Heisenberg triangular-lattice fragment of five spins with a mode that reaches one spin

With Pauli matrices X, Y, Z, and no cut-off on the quanta, whose energy is the unit,
H = h + a†a + gV(a + a†), g = 1,
h = X₁X₂ + Y₁Y₂ + Z₁Z₂ + X₁X₃ + Y₁Y₃ + Z₁Z₃ + X₂X₃ + Y₂Y₃ + Z₂Z₃ + X₂X₄ + Y₂Y₄ + Z₂Z₄ + X₂X₅ + Y₂Y₅ + Z₂Z₅ + X₃X₄ + Y₃Y₄ + Z₃Z₄ + X₄X₅ + Y₄Y₅ + Z₄Z₅,
V = Z₃.
Enclose the lowest energy E.

Bounds are rounded outwards (lower ones down, upper ones up). Gaps come from the printed numbers.

h has the lowest level −7.828. With |A|² = A†A, dropping |a + gV|² leaves h − V² ≥ −8.829, where
V² = 1.
The bound ignores the commutators
C = [h, V] = −2i(X₁Y₃ − Y₁X₃ + X₂Y₃ − Y₂X₃ − X₃Y₄ + Y₃X₄),
D = [V, C] = −4(X₁X₃ + Y₁Y₃ + X₂X₃ + Y₂Y₃ + X₃X₄ + Y₃Y₄),
C†C = 24 + 8(X₁X₂ + Y₁Y₂ − Z₁Z₃ + X₁X₄ + Y₁Y₄ − Z₂Z₃ + X₂X₄ + Y₂Y₄ − Z₃Z₄).

Eigenstates have ⟨[H, Va]⟩ = ⟨(C − V)a − gV²⟩ = 0. Adding cg times this and its adjoint turns the square into |a + g(1 − c)V − gcC|², and leaves h − g²[(1 + c²)V² − c(1 − c)D + c²C†C]. Its lowest level, a lower bound on E for any c, is at least −8.594 at c = 0.03, −8.476 at 0.05, −8.307 at 0.1, −8.318 at 0.15 and −8.566 at 0.2 (near the best of eleven values tried, 10 ms in all). For c = 0.1 the operator is
h − 1.01V² + 0.09D − 0.01C†C = −1.25 + 0.92(X₁X₂ + Y₁Y₂ + X₂X₄ + Y₂Y₄) + Z₁Z₂ + Z₂Z₄ + X₂X₅ + Y₂Y₅ + Z₂Z₅ + X₄X₅ + Y₄Y₅ + Z₄Z₅ + 0.64(X₁X₃ + Y₁Y₃ + X₂X₃ + Y₂Y₃ + X₃X₄ + Y₃Y₄) + 1.08(Z₁Z₃ + Z₂Z₃ + Z₃Z₄) − 0.08(X₁X₄ + Y₁Y₄).

The adiabatic bound works with the coordinate q = (a + a†)/2 instead. The zero-point energy of an oscillator of frequency κ gives a†a ≥ (1 − κ²)q² − (1 − κ)/2, and what is left can be minimized at each q. The lowest level of h + 2qV is concave in q, so it lies above its chords, and its slope is at most 2 in size. At q = 0, ±0.2, …, ±1.2 it is at least −7.829, −7.914, −8.082, −8.314, −8.592, −8.901, −9.231. With κ = 0.35 the worst piece is −7.356 − 1.545q + 0.8775q² − 0.325, at q ≈ 0.880, so E ≥ −8.362. A finer and wider grid gives −8.358 at κ = 0.35, and a coherent state at q = 0.7 gives E ≤ −7.957.

Ritz gives −8.041 with 1 quantum, −8.096 with 2, −8.1200 with 4 and −8.1212055 with 8. From below, E ≥ x if every 32×32 pivot Fₙ = h + n − x − (n + 1)g²VFₙ₊₁⁻¹V is positive, where a completed square shows Fₙ ≥ n/2 for large n. With that and Ritz at 19 quanta, E is in [−8.1212059, −8.1212058] (60 ms). Relative to the shift from h's level (≈ 0.293) the gaps are 242% (square), 63% (commutator) and 81% (adiabatic).

uncertified means | h | D | C†C
lowest level at c = 0 | −7.83 | 9.10 | 26.21
at c = 0.1 | −7.80 | 8.16 | 23.47
Ritz state, with ⟨a†a⟩ ≈ 0.26 | −7.57 | 7.11 | 22.26

As g varies, with the lower bounds on the left:
g | square | commutator (c) | adiabatic (κ) | E | coherent state
0.25 | −7.891 | −7.857 (0.15) | −7.873 (0.94) | [−7.843, −7.842] | −7.829
0.5 | −8.079 | −7.943 (0.1) | −7.959 (0.8) | [−7.887, −7.886] | −7.831
0.75 | −8.391 | −8.091 (0.1) | −8.107 (0.6) | [−7.971, −7.970] | −7.843
1 | −8.829 | −8.307 (0.1) | −8.358 (0.35) | [−8.122, −8.121] | −7.957
1.5 | −10.079 | −9.044 (0.1) | −9.362 (0.1) | [−8.930, −8.929] | −8.890
2 | −11.829 | −10.631 (0.05) | −11.000 (0.05) | [−10.527, −10.526] | −10.512